A sum of squares for the Ising model in a tilted field on an infinite chain of period two

Each site has a spin ½ with Pauli matrices X, Y, Z, and a string is a product of these. H is the sum of h over all shifts of the site numbers by multiples of 2. Enclose the ground-state energy per cell, e₀, for
  (a) h = Z₁Z₂ + Z₂Z₃ − 2X₁ − 2X₂ − 2Z₁ − Z₂
  (b) h = 2Z₁Z₂ + 2Z₂Z₃ − X₁ − 2X₂ − 2Z₁ − 2Z₂
  (c) h = −Z₁Z₂ − 3Z₂Z₃ − 5X₁ − 4X₂ − Z₁ − Z₂

Bounds are rounded outwards (lower ones down, upper ones up). Unless stated otherwise, percentages come from the rounded numbers as printed.

(a) Giving each term its own lowest eigenvalue, e₀ ≥ −9. The aim is to write the energy as a constant plus squares A†A, whose means cannot be negative. H is unchanged by shifts. Average the ground state over them, and write ≃ between operators that then have equal means. In A†A, two strings with real coefficients leave a cross term only if they commute, and a relative factor i reverses that. Take
  A₁ = 10 + 2Z₂Z₃ + 3Z₃Z₄ − 6X₃ − 6Z₃
    A₁² = 185 + 40Z₂Z₃ + 60Z₃Z₄ − 120X₃ − 120Z₃ + 12Z₂Z₄ − 24Z₂ − 36Z₄ ≃ 185 + 40Z₂Z₃ + 60Z₁Z₂ − 120X₁ − 120Z₁ + 12Z₂Z₄ − 60Z₂
  A₂ = 8Z₂ + 2Z₃ − Z₄ − 8iY₂
    A₂†A₂ = 133 + 32Z₂Z₃ − 16Z₂Z₄ − 128X₂ − 4Z₃Z₄ ≃ 133 + 32Z₂Z₃ − 16Z₂Z₄ − 128X₂ − 4Z₁Z₂
Let W = 3A₁² + 2A₂†A₂, and compare it with the energy term by term:
operator | coefficient in W | in 180h
Z₁Z₂ | 3·60 + 2·(−4) = 172 | 180
Z₂Z₃ | 3·40 + 2·32 = 184 | 180
X₁ | 3·(−120) = −360 | −360
X₂ | 2·(−128) = −256 | −360
Z₁ | 3·(−120) = −360 | −360
Z₂ | 3·(−60) = −180 | −180
Z₂Z₄ | 3·12 + 2·(−16) = 4 | 0
1 | 3·185 + 2·133 = 821 | 0
So 180h ≃ W − 821 + 8Z₁Z₂ − 4Z₂Z₃ − 104X₂ − 4Z₂Z₄. As ⟨W⟩ ≥ 0 and no string's mean exceeds 1 in size, e₀ ≥ (−821 − 8 − 4 − 104 − 4)/180 = −941/180 ≥ −5.2278.

For an upper bound, take the state (unnormalized, with Z = 1 on ↑), repeated every two sites:
  2|↑↑⟩ + |↑↓⟩ + 3|↓↑⟩ + |↓↓⟩ on sites 2 and 3, with ⟨X₂⟩ = 14/15, ⟨Z₂⟩ = ⟨Z₂Z₃⟩ = −1/3, ⟨X₃⟩ = 2/3, ⟨Z₃⟩ = 11/15
A term's mean is the product of its parts' means in the blocks. This gives ⟨h⟩ = (11/15)·(−1/3) − 1/3 − 2·(2/3) − 2·(14/15) − 2·(11/15) + 1/3 = −221/45 ≤ −4.9111.

Hence −5.2278 ≤ e₀ ≤ −4.9111, a gap of 6.4% of the trial energy's depth below the spectrum's mean (at 0). A ring of 12 sites gives −4.974 (uncertified). Of the unrounded lower bound's slack in that ring, in shares rounded to add up, the squares in turn hold 48%, 10%, and the leftover terms 42%.

(b) Term by term, e₀ ≥ −11. Average as before. Take
  A₁ = 14 + 5Z₁Z₂ + 7Z₂Z₃ − 10X₂ − Z₁ − 4Z₂ − 3Z₃ − 2iY₂ + 3iZ₁Y₂ + 2Z₁Z₃
    A₁†A₁ = 413 + 236Z₁Z₂ + 240Z₂Z₃ − 234X₂ − 92Z₁ − 204Z₂ − 144Z₃ + 132Z₁Z₃ − 60Z₁Z₂Z₃ − 24Z₁X₂ + 32X₂Z₃ + 2Z₁X₂Z₃ ≃ 413 + 236Z₁Z₂ + 240Z₂Z₃ − 234X₂ − 236Z₁ − 204Z₂ + 132Z₁Z₃ − 60Z₁Z₂Z₃ − 24Z₁X₂ + 32X₂Z₃ + 2Z₁X₂Z₃
  A₂ = 3Z₁Z₂ − 2X₂ − 6Z₁ + 10Z₃ − 6iY₃
    A₂†A₂ = 185 − 36Z₂ + 60Z₁Z₂Z₃ + 24Z₁X₂ − 40X₂Z₃ − 120Z₁Z₃ − 120X₃ ≃ 185 − 36Z₂ + 60Z₁Z₂Z₃ + 24Z₁X₂ − 40X₂Z₃ − 120Z₁Z₃ − 120X₁
Let W = A₁†A₁ + A₂†A₂:
operator | in W | in 120h
Z₁Z₂ | 236 | 240
Z₂Z₃ | 240 | 240
X₁ | −120 | −120
X₂ | −234 | −240
Z₁ | −236 | −240
Z₂ | −204 − 36 = −240 | −240
Z₁Z₃ | 132 − 120 = 12 | 0
Z₁Z₂Z₃ | −60 + 60 = 0 | 0
Z₁X₂ | −24 + 24 = 0 | 0
X₂Z₃ | 32 − 40 = −8 | 0
Z₁X₂Z₃ | 2 | 0
1 | 413 + 185 = 598 | 0
So 120h ≃ W − 598 + 4Z₁Z₂ − 6X₂ − 4Z₁ − 12Z₁Z₃ + 8X₂Z₃ − 2Z₁X₂Z₃. Thus e₀ ≥ (−598 − 4 − 6 − 4 − 12 − 8 − 2)/120 = −317/60 ≥ −5.2834.

For an upper bound, take the state, repeated every two sites:
  3|↑↑⟩ + |↑↓⟩ + 7|↓↑⟩ + |↓↓⟩ on sites 2 and 3, with ⟨X₂⟩ = 11/15, ⟨Z₂⟩ = ⟨Z₂Z₃⟩ = −2/3, ⟨X₃⟩ = 1/3, ⟨Z₃⟩ = 14/15
This gives ⟨h⟩ = 2·(14/15)·(−2/3) + 2·(−2/3) − 1/3 − 2·(11/15) − 2·(14/15) − 2·(−2/3) = −221/45 ≤ −4.9111.

Hence −5.2834 ≤ e₀ ≤ −4.9111, a gap of 7.6% of the trial energy's depth below the spectrum's mean (at 0). A ring of 12 sites gives −4.962. The squares hold 7%, 45%, and the leftover terms 48%.

(c) Term by term, e₀ ≥ −15. Average as before. Take
  A₁ = 6 − 2Z₂Z₃ − Z₃Z₄ − 5X₃ − Z₃ + iY₂
    A₁†A₁ = 68 − 24Z₂Z₃ − 12Z₃Z₄ − 60X₃ − 12Z₃ + 4Z₂Z₄ + 4Z₂ − 4X₂Z₃ + 2Z₄ ≃ 68 − 24Z₂Z₃ − 12Z₁Z₂ − 60X₁ − 12Z₁ + 4Z₂Z₄ + 6Z₂ − 4X₂Z₃
  A₂ = 9 − 8X₂ − 3Z₂ − 2iY₂Z₃
    A₂†A₂ = 158 − 144X₂ − 54Z₂ − 32Z₂Z₃ + 12X₂Z₃
Let W = 3A₁†A₁ + A₂†A₂:
operator | in W | in 36h
Z₁Z₂ | 3·(−12) = −36 | −36
Z₂Z₃ | 3·(−24) − 32 = −104 | −108
X₁ | 3·(−60) = −180 | −180
X₂ | −144 | −144
Z₁ | 3·(−12) = −36 | −36
Z₂ | 3·6 − 54 = −36 | −36
Z₂Z₄ | 3·4 = 12 | 0
X₂Z₃ | 3·(−4) + 12 = 0 | 0
1 | 3·68 + 158 = 362 | 0
So 36h ≃ W − 362 − 4Z₂Z₃ − 12Z₂Z₄. Thus e₀ ≥ (−362 − 4 − 12)/36 = −21/2 = −10.5.

For an upper bound, take the state, repeated every two sites:
  2|↑↑⟩ + |↑↓⟩ + |↓↑⟩ + |↓↓⟩ on sites 2 and 3, with ⟨X₂⟩ = ⟨X₃⟩ = 6/7, ⟨Z₂⟩ = ⟨Z₃⟩ = ⟨Z₂Z₃⟩ = 3/7
This gives ⟨h⟩ = −(3/7)·(3/7) − 3·(3/7) − 5·(6/7) − 4·(6/7) − 3/7 − 3/7 = −492/49 ≤ −10.0408.

Hence −10.5 ≤ e₀ ≤ −10.0408, a gap of 4.6% of the trial energy's depth below the spectrum's mean (at 0). A ring of 12 sites gives −10.102. The squares hold 12%, 13%, and the leftover terms 75%.